The double occupancy of P1 in phosphinine from energy bounds alone

Phosphinine, C₅H₅P, is the planar ring P–CH–CH–CH–CH–CH, numbered 1 to 6 in that order. The ring atoms lie on a circle in the yz plane, with z pointing from its centre to P1 and numbers increasing from +z towards +y, and outside bonds are radial. Its bonds, and their symmetric copies, are P1–C2 = 1.74, C2–C3 = 1.40, C3–C4 = 1.40 and C–H = 1.09 Å. Ĥ is the Coulomb Hamiltonian of 6 π electrons (44 more are frozen) in 6 orbitals: π₁² π₂² π₃² of Hartree–Fock (RHF) in cc-pVDZ, and the 3 virtual π combinations closest to the STO-3G space. Its rounded integrals define a finite-basis problem, not the continuum one. Energies are in mEh, with totals counted from E(RHF) = −532.973 Eh. The Fock levels are π₁ −491 (23% on C4), π₂ −358 (27% each on C2 and C6), π₃ −318 (39% on P1), π₄ 169 (44% on P1), π₅ 222 (27% each on C3 and C5) and π₆ 414 (26% on C4). Percentages are uncertified weights of orbitals on atoms and, below, of vectors in excitations i → a of the RHF determinant (only the largest are listed).

ψ is the lowest of 95 ¹A₁ states (in C₂v), and A is the double occupancy of P1, n↑n↓ in its atomic π orbital. Operators are projected on these states. Atomic orbitals are the valence STO-3G functions, projected on the active orbitals and Löwdin-orthogonalized. Enclose ⟨A⟩ in ψ from the concavity of the lowest energy of Ĥ + λA, using a sharp floor under the second level and these trial states, found anew at each λ in fixed orbitals: configuration interaction truncated by excitation rank. Bounds are rounded outwards. Widths are taken from the printed bounds; other table entries, intermediate steps and diagnostics use unrounded values.

As exceptions, the worked example's bounds on ⟨A⟩, its δ, each λ* and ratios quoted in the text come from the printed numbers. The Ritz bound U is rounded up, and Temple's L down.

The RHF value is 0.244. A's spectrum lies between A₋ = 0 and A₊ = 1. With ψ as a trial state, the lowest ¹A₁ level of Ĥ + λ(A − 0.24) obeys E₀(λ) ≤ E₀(0) + λ(⟨A⟩ − 0.24). So ⟨A⟩ is enclosed by a Ritz bound U ≥ E₀(0) and Temple's L = E − σ²/(β − E) ≤ E₀(±λ), where E and σ are a trial state's mean energy and spread. β is the second level (at λ = 0, 42% π₃ → π₄) rounded down, and is proved by an untimed Cholesky factorization after lifting the lowest state. λ is in mEh.

CISDT (64 functions) has U = −60.3. At λ = 500, L = −135.16 − 85.449²/(163 + 135.16) ≈ −159.7, so ⟨A⟩ ≥ 0.24 + (−159.7 + 60.3)/500 ≈ 0.04. At λ = −200, L = −66.42 − 47.067²/(219 + 66.42) ≈ −74.2, so ⟨A⟩ ≤ 0.24 + (−60.3 + 74.2)/200 ≈ 0.31.
λ | E | σ | β | L | ⟨A⟩
−1000 | −484.4 | 97.1 | −237 | −522.5 | ≤ 0.71
−500 | −168.2 | 55.8 | 105 | −179.6 | ≤ 0.48
−200 | −66.4 | 47.1 | 219 | −74.2 | ≤ 0.31
−100 | −58.5 | 55.5 | 247 | −68.6 | ≤ 0.33
−50 | −58.4 | 59.8 | 257 | −69.8 | ≤ 0.43
0 | −60.4 | 63.8 | 261 | −73.1 | –
100 | −69.1 | 70.5 | 248 | −84.8 | ≥ −0.01
200 | −82.1 | 75.7 | 229 | −100.6 | ≥ 0.03
500 | −135.2 | 85.4 | 163 | −159.7 | ≥ 0.04
1000 | −241.5 | 93.2 | 47 | −271.7 | ≥ 0.02

Summed over excited states, the uncertified curvature −E₀″(0) is χ = 2×0.114²/325 (42% π₃ → π₄) + 2×0.221²/344 (47% π₃ → π₄) + 2×0.175²/499 (41% π₃ → π₆) + 2×0.139²/684 (33% π₁ π₃ → π₄²) + … ≈ 0.000656. If the uncertainty δ = U − L(0) = 12.8 and χ stayed constant, ±λ would give a width of 2δ/λ + χλ, which is least, 0.26, at λ* = √(25.6/0.000656) ≈ 200. Of the actual 0.27, rounding aside, about 66% comes from curvature, 26% from the errors of L and the rest from the error of U. Upper bounds E cannot replace L: doing so at λ = ±10 would claim [0.1790, 0.1856], and miss the true 0.1747.

For each trial space, trying round λ in a range set by λ*, the excitation gap and A's spread, and with the width in units of 0.0697, the distance from RHF's 0.2444 to the uncertified true 0.1747:
trial | dimension | ms each | δ | λ* | best λ tried | lower | upper | width
RHF | 1 | <0.1 | 170 | 720 | ±200 | A₋ | A₊ | 14
CISD | 31 | 0.2 | 15 | 210 | ±200 | 0.01 | 0.35 | 4.9
CISDT | 64 | 0.2 | 13 | 200 | 500, −200 | 0.04 | 0.31 | 3.9
CISDTQ | 89 | 0.4 | 0.23 | 26 | ±20 | 0.156 | 0.193 | 0.53
CISDTQ5 | 94 | 0.5 | 0.22 | 26 | ±20 | 0.156 | 0.192 | 0.52

From CISDT to CISDTQ5, δ shrinks 59-fold and the width 7.5-fold. The RHF value, 0.2444, is first excluded by CISDTQ, and CISDTQ5 proves that correlation in this space lowers ⟨A⟩ by 0.052 to 0.089.